LiH₃⁵⁺ as a rhombus: a lower bound from the local energy, built term by term

An electron moves around these fixed nuclei, with positions (x, y, z) in bohr:
  1: charge 3 at (0.12, 0, 0)
  2: charge 1 at (−1.62, 0, 0)
  3: charge 1 at (−0.75, 0.5, 0)
  4: charge 1 at (−0.75, −0.5, 0)
E is the ground-state energy. In atomic units, without the constant repulsion between the nuclei, H = −∇²/2 + V, where V is the sum over the nuclei of −(charge)/(distance from the nucleus). Write Δ for ∇².
A variational calculation with many Gaussians gives E ≈ −7.176 (computed). The task is to prove a lower bound without a basis set.

Terms that are alike share a coefficient, and are written as sums:
  Σ is over all the nuclei
  Σ_A is over nucleus 1
  Σ_B is over nucleus 2
  Σ_C is over nuclei 3 and 4
  Σ_K is over the pairs (1, 3) and (1, 4), 1.0 apart
  Σ_L is over the pairs (2, 3) and (2, 4), 1.0 apart
Inside a sum, a is the electron's distance from the first nucleus and b from the second. So |∇a| = 1 and Δa = 2/a, and c = ∇a·∇b is the cosine of the angle between the directions to the two nuclei. Also r² = x² + y² + z².

The local energy of φ = exp(−S) is
  W = Hφ/φ = V + ΔS/2 − |∇S|²/2.
For any state ψ, integration by parts gives ⟨ψ|H − W|ψ⟩ = ∫|∇ψ − ψ∇φ/φ|²/2 ≥ 0, so E ≥ inf W (Barta's inequality). Here S must be finite inside the region. It may have cusps, but no kink across a surface, which would add a delta function to W. W is concave in the coefficients of S, so optimizing them is a convex problem with one constraint for each configuration, and only a few constraints are active. Adding a multiple of f to S changes W at the rate Δf/2 − ∇S·∇f. It can raise the best bound by at most its coefficient times the sum of these rates, weighted by the active constraints' Lagrange multipliers. Limits are for ε → 0⁺. Where W diverges, the constraint is that its leading coefficient is not negative, and the rates are those of that coefficient. The rates use the printed coefficients. Multipliers and optimized values are only computed. The multipliers add up to 1, apart from those where W diverges, and negligible ones are left out. “Proved” means that W ≥ the bound was verified for all configurations by interval arithmetic on boxes, with 1/r as a coordinate far away, and with each pole bounded through its coefficient. Proved bounds are rounded down, and the gaps and their percentages come from the bounds and E as printed.

Start with S = α Σ_A(a) + β Σ_B(a) + γ Σ_C(a), a product of orbitals on all the nuclei. W's poles at the nuclei must not be negative, so α ≥ 3, β ≥ 1 and γ ≥ 1. But far away all the ∇a are parallel, so |∇S|² tends to at least 36, and the best bound is only −18. S needs each cusp only near its own nucleus.

Each new term comes from a scan of simple ones, with additive constants sized from the variational calculation. Every candidate in turn is added, with all the coefficients roughly optimized, and one is picked by how close its bound comes to the computed E, with a penalty for a long formula. The other candidates shown are sampled afterwards, favouring those that gain, but leaving out any that beat it or nearly tie. Pairs of the candidates shown are tried too, though some may be skipped. A pair is kept only if it looks clearly better than those tried that include the term picked and have no tiny coefficient. The search also tries dropping a term that it added earlier, or changing any additive constant in it. These tries are reported only when they are adopted.

Round 1. About 310 candidates are tried for a term δf, including these:
  f = x/(0.05 + r²)², Δf = 24r²x/(0.05 + r²)⁴ − 20x/(0.05 + r²)³.
  f = x/√(0.05 + r²), Δf = 3r²x/((0.05 + r²)²√(0.05 + r²)) − 5x/((0.05 + r²)√(0.05 + r²)).
  f = ln(Σ_A(exp(−1.5a)) + 0.5 Σ_B(exp(−1.5a)) + Σ_C(exp(−1.5a))).
  f = ln(10 Σ_A(exp(−1.5a)) + Σ_B(exp(−1.5a)) + Σ_C(exp(−1.5a))).
  f = ln(Σ_A(exp(−3a)) + 0.7 Σ_B(exp(−3a)) + Σ_C(exp(−3a))).
With all the coefficients optimized again:
  f | best δ | bound
  x/(0.05 + r²)² | no gain (meaning under about 1% of what is left to gain)
  x/√(0.05 + r²) | no gain
  ln(Σ_A(exp(−1.5a)) + 0.5 Σ_B(exp(−1.5a)) + Σ_C(exp(−1.5a))) | −1.3 | −7.60
  ln(10 Σ_A(exp(−1.5a)) + Σ_B(exp(−1.5a)) + Σ_C(exp(−1.5a))) | −2.5 | −7.32
  ln(Σ_A(exp(−3a)) + 0.7 Σ_B(exp(−3a)) + Σ_C(exp(−3a))) | −0.38 | −7.48
Keep ln(10 Σ_A(exp(−1.5a)) + Σ_B(exp(−1.5a)) + Σ_C(exp(−1.5a))), so that S = α Σ_A(a) + β Σ_B(a) + γ Σ_C(a) + δ ln(10 Σ_A(exp(−1.5a)) + Σ_B(exp(−1.5a)) + Σ_C(exp(−1.5a))).
With δ = −2.5, γ = 0.004, β = 0.11 and α = −0.49, E ≥ −7.325 is proved, which leaves a gap of 0.15 to the computed E.
At the optimum, the active constraints are:
  (1) (−0.41, 0, 0.3), 0.61 from nucleus 1: multiplier 0.58
  (2) (0.36, 0, 0), 0.24 from nucleus 1: multiplier 0.42

Round 2. About 310 candidates are tried for a term ηf, including these:
  f = Σ_L(ab/(a + b)), Δf = Σ_L(2a/(b(a + b)) + 2b/(a(a + b)) + 2c/(a + b) − 2a(2 + c)/(a + b)² − 2b(2 + c)/(a + b)² + 4ab(1 + c)/(a + b)³).
  f = Σ_K(1/(a + b)), Δf = Σ_K(−2/(a(a + b)²) − 2/(b(a + b)²) + 4(1 + c)/(a + b)³).
  f = ln(5 Σ_A(exp(−3a)) + Σ_B(exp(−3a)) + Σ_C(exp(−3a))).
  f = Σ_L(a/(0.5 + b)), Δf = Σ_L(2/(a(0.5 + b)) − 2a/(b(0.5 + b)²) − 2c/(0.5 + b)² + 2a/(0.5 + b)³).
  f = Σ_L(a/(1 + b)), Δf = Σ_L(2/(a(1 + b)) − 2a/(b(1 + b)²) − 2c/(1 + b)² + 2a/(1 + b)³).
  f = Σ_K((a − b)²/(a + b)²), Δf = Σ_K(4(a − b)/(a(a + b)²) − 4(a − b)/(b(a + b)²) + 4(1 − c)/(a + b)² − 4(a − b)²/(a(a + b)³) − 4(a − b)²/(b(a + b)³) + 12(1 + c)(a − b)²/(a + b)⁴).
With all the coefficients optimized again:
  f | rates at (1), (2) | weighted sum | best η | bound
  Σ_L(ab/(a + b)) | 1.6, −2.6 | −0.16 | −0.36 | −7.302
  Σ_K(1/(a + b)) | 0.26, 3.8 | 1.7 | 0.047 | −7.251
  ln(5 Σ_A(exp(−3a)) + Σ_B(exp(−3a)) + Σ_C(exp(−3a))) | 2.5, −2.2 | 0.53 | 0.050 | −7.314
  Σ_L(a/(0.5 + b)) | 1.3, −0.15 | 0.69 | 0.030 | −7.315
  Σ_L(a/(1 + b)) | 1.2, −0.78 | 0.37 | 0.10 | −7.312
  Σ_K((a − b)²/(a + b)²) | 3.3, 1.2 | 2.4 | 0.013 | −7.299
Keep Σ_K(1/(a + b)), so that S = α Σ_A(a) + β Σ_B(a) + γ Σ_C(a) + δ ln(10 Σ_A(exp(−1.5a)) + Σ_B(exp(−1.5a)) + Σ_C(exp(−1.5a))) + η Σ_K(1/(a + b)).
With η = 0.05, δ = −2.5, γ = 0.077, β = 0.039 and α = −0.466, E ≥ −7.253 is proved, which leaves a gap of 0.077.
At the optimum, the active constraints are:
  (1) (−0.34, 0, 0.57), 0.73 from nucleus 1: multiplier 0.36
  (2) (0.42, 0, 0), 0.30 from nucleus 1: multiplier 0.35
  (3) (−0.37, 0.18, 0), 0.50 from nucleus 3: multiplier 0.29
  (4) (0.12 + ε, 0, 0), on nucleus 1: εW → α − 1.43δ − 1.99η − 3 (to three digits), multiplier 0.55

Round 3. About 300 candidates are tried for a term ζf, including these:
  f = ln(5 Σ_A(exp(−4a)) + Σ_B(exp(−4a)) + Σ_C(exp(−4a))).
  f = Σ_K((a − b)³), Δf = Σ_K(−6a²/b + 30a + 6b²/a − 30b − 12ac + 12bc).
  f = ln(2 Σ_A(exp(−4a)) + Σ_B(exp(−4a)) + Σ_C(exp(−4a))).
  f = ln(Σ(exp(−1.5a))), for which, with m for the sum, ∇m = Σ((−1.5 exp(−1.5a))∇a), Δm = Σ((2.25 − 3/a) exp(−1.5a)) and Δf = Δm/m − |∇m|²/m².
With all the coefficients optimized again:
  f | rates at (1), (2), (3), (4) | weighted sum | best ζ | bound
  ln(5 Σ_A(exp(−4a)) + Σ_B(exp(−4a)) + Σ_C(exp(−4a))) | 6.4, 0.25, 2.6, −4.0 | 0.95 | 0.017 | −7.239
  Σ_K((a − b)³) | −1.4, 12, −1.8, 6.0 | 6.5 | 0.0042 | −7.226
  ln(2 Σ_A(exp(−4a)) + Σ_B(exp(−4a)) + Σ_C(exp(−4a))) | 6.6, 0.37, 2.1, −3.9 | 0.97 | 0.014 | −7.241
  ln(Σ(exp(−1.5a))) | 1.06, 1.35, −1.78, −0.988 | −0.21 | −0.13 | −7.230
Keep Σ_K((a − b)³), so that S = α Σ_A(a) + β Σ_B(a) + γ Σ_C(a) + δ ln(10 Σ_A(exp(−1.5a)) + Σ_B(exp(−1.5a)) + Σ_C(exp(−1.5a))) + η Σ_K(1/(a + b)) + ζ Σ_K((a − b)³).
With ζ = 0.0042, η = 0.046, δ = −2.42, γ = 0.085, β = 0.036 and α = −0.384, E ≥ −7.228 is proved, which leaves a gap of 0.052.
At the optimum, the active constraints are:
  (1) (−0.14, 0, 0.54), 0.60 from nucleus 1: multiplier 0.38
  (2) (0.386, 0.001, 0.146), 0.30 from nucleus 1: multiplier 0.31
  (3) (−0.25, 0.16, 0), 0.40 from nucleus 1: multiplier 0.16
  (4) (−0.72, 0.75, 0), 0.25 from nucleus 3: multiplier 0.08
  (5) (0.027, 0, 0), 0.093 from nucleus 1: multiplier 0.07

Round 4. About 300 candidates are tried for a term κf, including these:
  f = ln(0.03 Σ_A(exp(−1.5a)) + Σ_B(exp(−1.5a)) + Σ_C(exp(−1.5a))).
  f = ln(Σ(1/(2 + a))), for which, with m for the sum, ∇m = Σ((−1/(2 + a)²)∇a), Δm = Σ(2/(2 + a)³ − 2/(a(2 + a)²)) and Δf = Δm/m − |∇m|²/m².
  f = ln(0.1 Σ_A(exp(−1.5a)) + Σ_B(exp(−1.5a)) + Σ_C(exp(−1.5a))).
  f = ln(Σ(1/(0.2 + a))), for which, with m for the sum, ∇m = Σ((−1/(0.2 + a)²)∇a), Δm = Σ(2/(0.2 + a)³ − 2/(a(0.2 + a)²)) and Δf = Δm/m − |∇m|²/m².
  f = √(0.5 + r²), Δf = 3/√(0.5 + r²) − r²/((0.5 + r²)√(0.5 + r²)).
  f = Σ_L(ln(0.2 + (a − b)²)), Δf = Σ_L(4(a − b)/(a(0.2 + (a − b)²)) − 4(a − b)/(b(0.2 + (a − b)²)) + 4(1 − c)/(0.2 + (a − b)²) + 8(a − b)²(c − 1)/(0.2 + (a − b)²)²).
With all the coefficients optimized again:
  f | rates at (1), (2), (3), (4), (5) | weighted sum | best κ | bound
  ln(0.03 Σ_A(exp(−1.5a)) + Σ_B(exp(−1.5a)) + Σ_C(exp(−1.5a))) | 0.30, 3.2, −3.7, −0.99, −4.8 | 0.099 | 0.033 | −7.225
  ln(Σ(1/(2 + a))) | 0.204, 0.500, −0.582, 0.121, −1.85 | 0.020 | 1.1 | −7.219
  ln(0.1 Σ_A(exp(−1.5a)) + Σ_B(exp(−1.5a)) + Σ_C(exp(−1.5a))) | 0.44, 2.9, −3.5, −0.93, −5.2 | 0.068 | 0.030 | −7.225
  ln(Σ(1/(0.2 + a))) | 1.2, 2.1, −0.35, 0.53, −12 | 0.25 | no gain
  √(0.5 + r²) | −0.35, 0.0068, 0.97, −1.3, 2.2 | 0.074 | 0.017 | −7.225
  Σ_L(ln(0.2 + (a − b)²)) | 1.5, −2.2, −0.85, −1.2, −0.60 | −0.39 | −0.018 | −7.223
Keep ln(Σ(1/(2 + a))), so that S = α Σ_A(a) + β Σ_B(a) + γ Σ_C(a) + δ ln(10 Σ_A(exp(−1.5a)) + Σ_B(exp(−1.5a)) + Σ_C(exp(−1.5a))) + η Σ_K(1/(a + b)) + ζ Σ_K((a − b)³) + κ ln(Σ(1/(2 + a))).
With κ = 1.1, ζ = 0.009, η = 0.027, δ = −2.66, γ = 0.161, β = 0.09 and α = −0.602, E ≥ −7.221 is proved, which leaves a gap of 0.045.
At the optimum, the active constraints are:
  (1) (0.05, 0, 0.48), 0.49 from nucleus 1: multiplier 0.868
  (2) (−0.38, 0.23, 0), 0.46 from nucleus 3: multiplier 0.09
  (3) (−0.63, 0.56, 0), 0.13 from nucleus 3: multiplier 0.04
  (4) (1/ε, 0, 0), far away: multiplier 0.002
  (5) (0.12 + ε, 0, 0), on nucleus 1: εW → α − 1.43δ − 1.99η + 6.04ζ − 0.174κ − 3 (to three digits), multiplier 0.88

Round 5. About 300 candidates are tried for a term νf, including these:
  f = x²/(0.5 + r²)², Δf = 2/(0.5 + r²)² − 28x²/(0.5 + r²)³ + 24r²x²/(0.5 + r²)⁴.
  f = Σ_A(a²/(0.5 + a)), Δf = Σ_A(6/(0.5 + a) − 6a/(0.5 + a)² + 2a²/(0.5 + a)³).
  f = x²y²/(0.5 + r²)², Δf = 2x²/(0.5 + r²)² + 2y²/(0.5 + r²)² − 44x²y²/(0.5 + r²)³ + 24r²x²y²/(0.5 + r²)⁴.
  f = Σ_L(ln(a² + b²)), Δf = Σ_L(12/(a² + b²) − 4a²/(a² + b²)² − 4b²/(a² + b²)² − 8abc/(a² + b²)²).
  f = ln(Σ_A(exp(−2.5a)) + Σ_B(exp(−2.5a)) + 0.03 Σ_C(exp(−2.5a))).
  f = ln(Σ(exp(−6a))), for which, with m for the sum, ∇m = Σ((−6 exp(−6a))∇a), Δm = Σ((36 − 12/a) exp(−6a)) and Δf = Δm/m − |∇m|²/m².
  f = Σ_K((a − b)²), Δf = Σ_K(12 − 4a/b − 4b/a − 4c).
With all the coefficients optimized again:
  f | rates at (1), (2), (3), (4), (5) | weighted sum | best ν | bound
  x²/(0.5 + r²)² | 1.8, −3.6, −0.074, 0, 0 | 1.2 | 0.0031 | −7.217
  Σ_A(a²/(0.5 + a)) | −0.46, 0.053, −0.44, −3.8, 0 | −0.42 | −0.029 | −7.212
  x²y²/(0.5 + r²)² | 0.0047, −0.22, −0.91, 0, 0 | −0.052 | no gain
  Σ_L(ln(a² + b²)) | −1.6, 7.7, 0.99, 0, 0 | −0.66 | −0.0074 | −7.216
  ln(Σ_A(exp(−2.5a)) + Σ_B(exp(−2.5a)) + 0.03 Σ_C(exp(−2.5a))) | 2.61, 0.959, 0.491, 9.50, −2.46 | 0.23 | 0.084 | −7.205
  ln(Σ(exp(−6a))) | 7.03, 1.90, −41.6, 22.8, −5.97 | −0.60 | no gain
  Σ_K((a − b)²) | 3.90, 5.88, −8.58, 0, −4.01 | 0.042 | no gain
Keep ln(Σ_A(exp(−2.5a)) + Σ_B(exp(−2.5a)) + 0.03 Σ_C(exp(−2.5a))), so that S = α Σ_A(a) + β Σ_B(a) + γ Σ_C(a) + δ ln(10 Σ_A(exp(−1.5a)) + Σ_B(exp(−1.5a)) + Σ_C(exp(−1.5a))) + η Σ_K(1/(a + b)) + ζ Σ_K((a − b)³) + κ ln(Σ(1/(2 + a))) + ν ln(Σ_A(exp(−2.5a)) + Σ_B(exp(−2.5a)) + 0.03 Σ_C(exp(−2.5a))).
With ν = 0.085, κ = 1.1, ζ = 0.008, η = 0.027, δ = −2.76, γ = 0.147, β = 0.102 and α = −0.53, E ≥ −7.207 is proved, which leaves a gap of 0.031.
At the optimum, the active constraints are:
  (1) (0.17, 0, 0.42), 0.42 from nucleus 1: multiplier 0.714
  (2) (−0.29, 0.22, 0), 0.47 from nucleus 1: multiplier 0.2
  (3) (−0.86, 0, 0.4), 0.65 from nuclei 3 and 4: multiplier 0.06
  (4) (−0.68, 0.57, 0), 0.099 from nucleus 3: multiplier 0.02
  (5) (1/ε, 0, 0), far away: multiplier 0.006
  (6) (0.12 + ε, 0, 0), on nucleus 1: εW → α − 1.43δ − 1.99η + 6.04ζ − 0.174κ − 2.46ν − 3 (to three digits), multiplier 0.68

Round 6. About 290 candidates are tried for a term τf, including these:
  f = ln(Σ_A(exp(−2.5a)) + Σ_B(exp(−2.5a)) + 30 Σ_C(exp(−2.5a))).
  f = Σ_A(ln(0.05 + a²)), Δf = Σ_A(6/(0.05 + a²) − 4a²/(0.05 + a²)²).
  f = Σ_A(1/(0.05 + a²)), Δf = Σ_A(8a²/(0.05 + a²)³ − 6/(0.05 + a²)²).
  f = Σ_A(1/(0.2 + a²)), Δf = Σ_A(8a²/(0.2 + a²)³ − 6/(0.2 + a²)²).
  f = 1/(0.2 + r²), Δf = 8r²/(0.2 + r²)³ − 6/(0.2 + r²)².
With all the coefficients optimized again:
  f | rates at (1), (2), (3), (4), (5), (6) | weighted sum | best τ | bound
  ln(Σ_A(exp(−2.5a)) + Σ_B(exp(−2.5a)) + 30 Σ_C(exp(−2.5a))) | 2.86, −6.15, 1.16, −20.5, 9.48, −0.424 | 0.24 | 0.0059 | −7.2044
  Σ_A(ln(0.05 + a²)) | −5.3, −2.7, −3.2, −2.6, 0, 0 | −4.6 | −0.0020 | −7.1998
  Σ_A(1/(0.05 + a²)) | 53, 33, 4.2, 4.4, 0, 0 | 45 | 0.000071 | −7.2024
  Σ_A(1/(0.2 + a²)) | 11, 6.7, 3.0, 3.0, 0, 0 | 9.4 | 0.00088 | −7.1991
  1/(0.2 + r²) | 11, 2.1, 3.9, 3.8, 0, 0 | 8.6 | 0.00079 | −7.1995
Keep Σ_A(1/(0.2 + a²)), so that S = α Σ_A(a) + β Σ_B(a) + γ Σ_C(a) + δ ln(10 Σ_A(exp(−1.5a)) + Σ_B(exp(−1.5a)) + Σ_C(exp(−1.5a))) + η Σ_K(1/(a + b)) + ζ Σ_K((a − b)³) + κ ln(Σ(1/(2 + a))) + ν ln(Σ_A(exp(−2.5a)) + Σ_B(exp(−2.5a)) + 0.03 Σ_C(exp(−2.5a))) + τ Σ_A(1/(0.2 + a²)).
With τ = 0.0009, ν = 0.08, κ = 1.07, ζ = 0.0077, η = 0.029, δ = −2.75, γ = 0.147, β = 0.0993 and α = −0.525, E ≥ −7.201 is proved, which leaves a gap of 0.025.

In all, S = −0.525 Σ_A(a) + 0.0993 Σ_B(a) + 0.147 Σ_C(a) − 2.75 ln(10 Σ_A(exp(−1.5a)) + Σ_B(exp(−1.5a)) + Σ_C(exp(−1.5a))) + 0.029 Σ_K(1/(a + b)) + 0.0077 Σ_K((a − b)³) + 1.07 ln(Σ(1/(2 + a))) + 0.08 ln(Σ_A(exp(−2.5a)) + Σ_B(exp(−2.5a)) + 0.03 Σ_C(exp(−2.5a))) + 0.0009 Σ_A(1/(0.2 + a²))
gives E ≥ −7.201. The gap is 0.35% of the binding energy, −E.